Flux 0 or π in the attractive Hubbard model on the sawtooth chain

Spin-½ electrons move on an infinite one-dimensional lattice with sites A and B in each cell. Each cell's bonds, with the far end's cell offset in brackets, are of two types:
  α (base): A–A(1), with t = 1
  β (teeth): A–B, B–A(1), with t = 0.7
Coordination numbers are 4 for A, and 2 for B.

  H = −Σ_bonds t T_ij + Σ_sites U d_i,

with T_ij = Σ_σ (c†_iσ c_jσ + h.c.), n_i = n_i↑ + n_i↓ and d_i = n_i↑ n_i↓. Here U = −4. In a second model t has the opposite sign on A–B, in every cell. Which has the lower ground-state energy per site e, at n = 1/4, 1/2, 1, 5/4 and 3/2 electrons per site?

Bounds are rounded outwards (lower ones down, upper ones up). Gaps come from the printed numbers.

Only the product of signs around a ring matters. The mean diagonal element of the k-th power of the matrix −t_ij sums closed walks of k steps. For k = 2 to 5 it is 1.98, −1.47, 8.3606 and −12.152 in the first model, and 1.98, 1.47, 8.3606 and 12.152 in the second, so rings of three sites tell them apart.

Lower bounds come from Anderson's argument. In a symmetry-averaged state equivalent terms have equal means, so one cell of H − μ Σ n_i has the same mean as any cluster operator h with the same total coefficient for each type of term. That mean is at least the lowest level of h over all particle numbers. In the second model the symmetries may change signs of c, so within a type a hopping on a reversed bond counts with a minus sign. The coefficients are optimized on the sites A0 B0 A1 A2, and then on A0 B0 A1 B1 A2 B2 A3, there with T_ij and S_i·S_j allowed on further pairs (S_i the spin at i), in 2 s a point. Sites are named by position, so B1 is site B of cell 1. Upper bounds are from matrix-product states of bond dimension up to 56. The gap between the two is given relative to the energy that the upper bound gains over uncorrelated sites, filled at random so as to minimize just the on-site terms.

For the first model at n = 1, with sites numbered from 1 as listed, the coefficients on four sites, at μ = −1.69, round to
  h = −0.63 T_13 − 0.37 T_34 − 0.53 T_12 − 0.87 T_23 − 0.29 d_1 − 3.79 d_3 + 0.08 d_4 − 4 d_2 − 0.07 n_1 + 1.71 n_3 + 0.05 n_4 + 1.69 n_2.
With 0, 1, 2, … electrons the lowest levels are about 0.00, −0.59, −1.908, −1.914, −1.919, −1.86, −1.84, −1.46, −1.24. The proved minimum gives e ≥ [−1.9192 − 1.69 × 2]/2 ≥ −2.650.

For the second, the coefficients on four sites, at μ = −2.31, round to
  h = −0.63 T_13 − 0.37 T_34 + 0.53 T_12 − 0.87 T_23 − 0.29 d_1 − 3.79 d_3 + 0.08 d_4 − 4 d_2 + 0.35 n_1 + 2.09 n_3 − 0.13 n_4 + 2.31 n_2.
The levels are about 0.00, −0.22, −0.59, −0.61, −0.679, −0.675, −0.670, 0.66, 1.24. The proved minimum gives e ≥ [−0.6792 − 2.31 × 2]/2 ≥ −2.650.

The table's other lower bounds, including all those on 7 sites, come from separate certificates that are not shown. Unless stated otherwise, what follows uses the better lower bound in each row.
n | model | lower bound, 4 sites | lower bound, 7 sites | upper bound | uncorrelated sites | gap
1/4 | first | −0.876 | −0.842 | −0.802 | −0.500 | 13%
1/4 | second | −0.761 | −0.737 | −0.713 | −0.500 | 11%
1/2 | first | −1.651 | −1.553 | −1.492 | −1.000 | 12%
1/2 | second | −1.445 | −1.400 | −1.364 | −1.000 | 9.9%
1 | first | −2.650 | −2.545 | −2.520 | −2.000 | 4.8%
1 | second | −2.650 | −2.545 | −2.520 | −2.000 | 4.8%
5/4 | first | −3.057 | −2.983 | −2.954 | −2.500 | 6.4%
5/4 | second | −3.214 | −3.068 | −3.028 | −2.500 | 7.6%
3/2 | first | −3.445 | −3.400 | −3.364 | −3.000 | 9.9%
3/2 | second | −3.651 | −3.553 | −3.492 | −3.000 | 12%

The second energy minus the first lies, at
  n = 1/4: between −0.737 + 0.802 = 0.065 and −0.713 + 0.842 = 0.129, so the first model is lower.
  n = 1/2: between −1.400 + 1.492 = 0.092 and −1.364 + 1.553 = 0.189, so the first model is lower.
  n = 1: between −2.545 + 2.520 = −0.025 and −2.520 + 2.545 = 0.025, so these bounds do not decide. The energies are in fact equal: up to signs of c the second model reverses every t, and so does particle–hole conjugation.
  n = 5/4: between −3.068 + 2.954 = −0.114 and −3.028 + 2.983 = −0.045, so the second model is lower.
  n = 3/2: between −3.553 + 3.364 = −0.189 and −3.492 + 3.400 = −0.092, so the second model is lower.
The 4-site bounds already decide n = 1/4, 1/2 and 3/2. By continuity the two energies cross between n = 1/2 and 5/4.